Certified correlations of the spin-(½, 1) XX comb with a field along z

Each cell n ∈ ℤ has spins aₙ and bₙ of lengths ½ and 1 (ħ = 1), and

H = Σₙ [aˣₙaˣₙ₊₁ + aʸₙaʸₙ₊₁ − 2 (aˣₙbˣₙ + aʸₙbʸₙ) − 0.5 (aᶻₙ + bᶻₙ)].

Bound the mean of O = aˣₙaˣₙ₊₁ + aʸₙaʸₙ₊₁, averaged over n, in every ground state, and then other correlations.

Bounds, including those on probabilities, are rounded outwards (lower ones down, upper ones up). Widths and probabilities come from the printed bounds.

The spectrum of O runs from −0.5 to 0.5. A matrix-product state of bond dimension χ = 48 has energy at most U = −1.7223 per cell. A ground state of H is a trial state for H + tΣₙO, so if that operator's energy is at least L(t), then t⟨O⟩ ≥ L(t) − U.

For t = 1, that operator is the sum of the translates of

K = 2 (aˣ₁aˣ₂ + aʸ₁aʸ₂) − 2 (aˣ₁bˣ₁ + aʸ₁bʸ₁) − 0.58 aᶻ₁ + 0.08 aᶻ₂ − 0.5 bᶻ₁.

The lowest sectors of K begin at −1.447 for total Sᶻ = −1, −2.0742 for 0 and −2.072 for 1. So ⟨O⟩ ≥ (−2.075 + 1.7223)/1 ≥ −0.353.

For t = −1, take

K = −2 (aˣ₁bˣ₁ + aʸ₁bʸ₁) − 0.5 aᶻ₁ − 0.5 bᶻ₁.

The cluster also holds a₂, which this operator leaves free but the sectors count. The lowest sectors of K begin at −1.164 for total Sᶻ = −1, −(1 + 4√2)/4 ≈ −1.6642 for 0 and −(1 + 4√2)/4 ≈ −1.6642 for 1. So ⟨O⟩ ≤ (−1.665 + 1.7223)/(−1) ≤ −0.057.

Averaged over translations, any state's density matrix on the consecutive sites b₁, a₂, b₂, a₃, b₃, a₄, b₄ (written b₁…b₄) has equal marginals on its first and last five spins. Minimizing the energy over all such matrices, at round values of t picked with hindsight from the optimization below, gives:

t | L(t) | ⟨O⟩
−0.5 | −1.680 | ≤ −0.084
−0.2 | −1.7035 | ≤ −0.094
−0.1 | −1.7142 | ≤ −0.081
0.1 | −1.7398 | ≥ −0.175
0.2 | −1.7545 | ≥ −0.161
0.5 | −1.806 | ≥ −0.168

With t optimized for each side, and shown rounded, the interval closes as follows. Each row rests on separate certificates, which are not printed. Widths are fractions of the operator's spectral range.

best cluster tried of each length, by L(0) | L(0) | best t (lower, upper) | ⟨O⟩ | width | time
a₁b₁a₂ | −1.789 | 1.16, −0.76 | −0.350 to −0.065 | 29% | 0.06 s
a₁…b₂ | −1.773 | 1.02, −0.70 | −0.313 to −0.067 | 25% | 0.1 s
b₁…b₃ | −1.735 | 0.406, −0.39 | −0.203 to −0.084 | 12% | 0.3 s
a₁…b₃ | −1.735 | 0.46, −0.39 | −0.200 to −0.084 | 12% | 0.6 s
b₁…b₄ | −1.7263 | 0.25, −0.2425 | −0.160 to −0.095 | 6.5% | 9 s

Without any U, b₁…b₄ allows −0.354 to 0.354; with U = −1.39 (χ = 1), −0.329 to 0.166; with U = −1.692 (χ = 2), −0.218 to −0.032.

The same method bounds other means. The last two columns, from the density matrix that gives L(0) and from the trial state, are uncertified.

operator | spectral range | proved on b₁…b₄ | width | at L(0) | trial state
aˣₙaˣₙ₊₁ + aʸₙaʸₙ₊₁ | 1 | −0.160 to −0.095 | 6.5% | −0.128 | −0.115
aˣₙbˣₙ + aʸₙbʸₙ | 1.414 | 0.656 to 0.689 | 2.3% | 0.674 | 0.679
aᶻₙ | 1 | −0.028 to 0.043 | 7.1% | 0.008 | 0.006
bᶻₙ | 2 | 0.457 to 0.528 | 3.6% | 0.492 | 0.494
(bᶻₙ)² | 1 | 0.473 to 0.546 | 7.3% | 0.509 | 0.507
aᶻₙbᶻₙ | 1 | −0.240 to −0.190 | 5.0% | −0.216 | −0.221
bᶻₙaᶻₙ₊₁ | 1 | −0.023 to 0.022 | 4.5% | −0.0002 | 0.00003
bˣₙaˣₙ₊₁ + bʸₙaʸₙ₊₁ | 1.414 | −0.284 to −0.159 | 8.8% | −0.223 | −0.199
aᶻₙaᶻₙ₊₁ | 0.5 | −0.024 to 0.003 | 5.4% | −0.010 | −0.009

These averages over n have consequences. The spins aₙ and bₙ are entangled for at least some n, as 0.656 > 0.5, the limit for separable states. The spin bₙ has z component 0 with mean probability 45.4 to 52.7%. The signs of ⟨aᶻₙ⟩, ⟨bᶻₙaᶻₙ₊₁⟩ and ⟨aᶻₙaᶻₙ₊₁⟩ stay open.